A massless particle in a potential that changes its power in one dimension: local-energy bounds for a nonlocal operator

In the continuum in one dimension (ħ = c = 1), H = |p| + V(r), where |p| = √(−∇²), r = |x| and V = 4r²/(1 + r). Bound the lowest level E for even parity and odd parity. Gaps are relative to the kinetic energy.

Bounds are rounded outwards (lower ones down, upper ones up). Gaps come from the printed numbers.

Dividing out x turns the odd sector into the radial problem in D = 3 dimensions, and the even one has D = 1. The kernel of |p| is negative off the diagonal, so Barta's inequality survives: E ≥ inf L, with L = V + (|p|ψ)/ψ, for any positive ψ. Take ψ = z^h Q(z), with z = a²/(a² + r²), h = (D + 1)/2 and a polynomial Q. Since z^h is the Poisson kernel, |p| acts on it by a derivative in a, and further derivatives give |p|z^(h+j) = z^h Tⱼ(z)/a, with T₀ = 2hz − 1 and Tⱼ₊₁ = Tⱼ + [Tⱼ/2 − (1 − z)(hTⱼ + zTⱼ′)]/(h + j). For each number of terms, a is chosen anew and linear programs choose Q, which is rounded to integers, and interval arithmetic proves each infimum. The tables show L at a few radii, the Ritz upper bound from the same functions, and the gap between the two bounds.

For even parity, D = 1, and the recursion starts with T₀ = −1 + 2z, T₁ = −1/2 − 2z + 4z², T₂ = −3/8 − 3z/4 − 3z² + 6z³ and T₃ = −5/16 − z/2 − z² − 4z³ + 8z⁴.
- a = 0.8 and Q = 1 give L = V + (−5 + 10z)/4 ≥ 1.2, tightest at r ≈ 0.42. This ψ has ⟨|p|⟩ = 5/8 and ⟨V⟩ ≈ 0.92131.
- a = 1 and Q = 1 + z give L = V + (−3 + 8z²)/(2Q) ≥ 1.247, tightest at r ≈ 0.39.
- a = 1.2 and Q = 1 + 143z + 48z² give L = V + (−905 − 3200z + 4280z² + 2880z³)/(12Q) ≥ 1.325, tightest at r ≈ 0 and 0.62.
- a = 0.8 and Q = 1 + 137z − 141z² + 49z³ give L = V + (−2555 − 15260z + 73760z² − 83360z³ + 31360z⁴)/(64Q) ≥ 1.335, tightest at r ≈ 0.20.
- a = 1.2 and Q = 5 + 65z + 507z² − 141z³ − 303z⁴ + 199z⁵ give L ≥ 1.3496, tightest at r ≈ 0 and 0.47.
terms | L(0.06) | L(0.2) | L(0.4) | L(0.8) | L(2) | lower | upper | gap | lower bound's time
1 | 1.250 | 1.236 | 1.207 | 1.422 | 4.428 | 1.2 | 1.5464 | 42% | 8 ms
2 | 1.251 | 1.254 | 1.248 | 1.414 | 4.217 | 1.247 | 1.3591 | 13% | 0.2 s
3 | 1.329 | 1.339 | 1.338 | 1.345 | 2.572 | 1.325 | 1.3531 | 3.4% | 0.3 s
4 | 1.340 | 1.335 | 1.354 | 1.343 | 2.212 | 1.335 | 1.3527 | 2.1% | 0.3 s
6 | 1.3512 | 1.3546 | 1.3503 | 1.3540 | 1.4017 | 1.3496 | 1.35240 | 0.34% | 0.4 s
With up to eight terms Ritz reaches 1.35239, which leaves a gap of 0.34% of the kinetic energy, itself about 0.831.

For odd parity, D = 3, and the recursion starts with T₀ = −1 + 4z, T₁ = −1/4 − 2z + 6z², T₂ = −1/8 − z/2 − 3z² + 8z³ and T₃ = −5/64 − z/4 − 3z²/4 − 4z³ + 10z⁴.
- a = 1 and Q = 1 give L = V + (−1 + 4z) ≥ 2.83, tightest at r ≈ 0.66. This ψ has ⟨|p|⟩ = 3/2 and ⟨V⟩ ≈ 1.6977.
- a = 1.2 and Q = 1 + 7z give L = V + (−55 − 200z + 840z²)/(24Q) ≥ 2.91, tightest at r ≈ 0.77.
- a = 1.5 and Q = 1 − 7z + 35z² give L = V + (−29 + 4z − 1176z² + 2240z³)/(12Q) ≥ 2.985, tightest at r ≈ 0 and 1.1.
- a = 1.2 and Q = 23 − 300z + 2570z² − 3614z³ + 2144z⁴ − 458z⁵ give L ≥ 3.0166, tightest at r ≈ 0.58 and 1.2.
- With four terms the search removed under 15% of the error, so no bound is listed.
terms | L(0.12) | L(0.4) | L(0.8) | L(1.5) | L(4) | lower | upper | gap | lower bound's time
1 | 2.99 | 2.91 | 2.86 | 3.83 | 12.04 | 2.83 | 3.198 | 20% | 10 ms
2 | 3.05 | 3.00 | 2.91 | 3.54 | 11.06 | 2.91 | 3.024 | 6.2% | 0.1 s
3 | 2.998 | 3.035 | 3.005 | 3.053 | 7.545 | 2.985 | 3.0193 | 1.9% | 0.2 s
6 | 3.0222 | 3.0200 | 3.0186 | 3.0262 | 5.695 | 3.0166 | 3.01924 | 0.14% | 0.3 s
With up to eight terms Ritz reaches 3.01923, which leaves a gap of 0.14% of the kinetic energy, itself about 1.83.

The step from even parity to odd parity is between 1.6642 and 1.6697.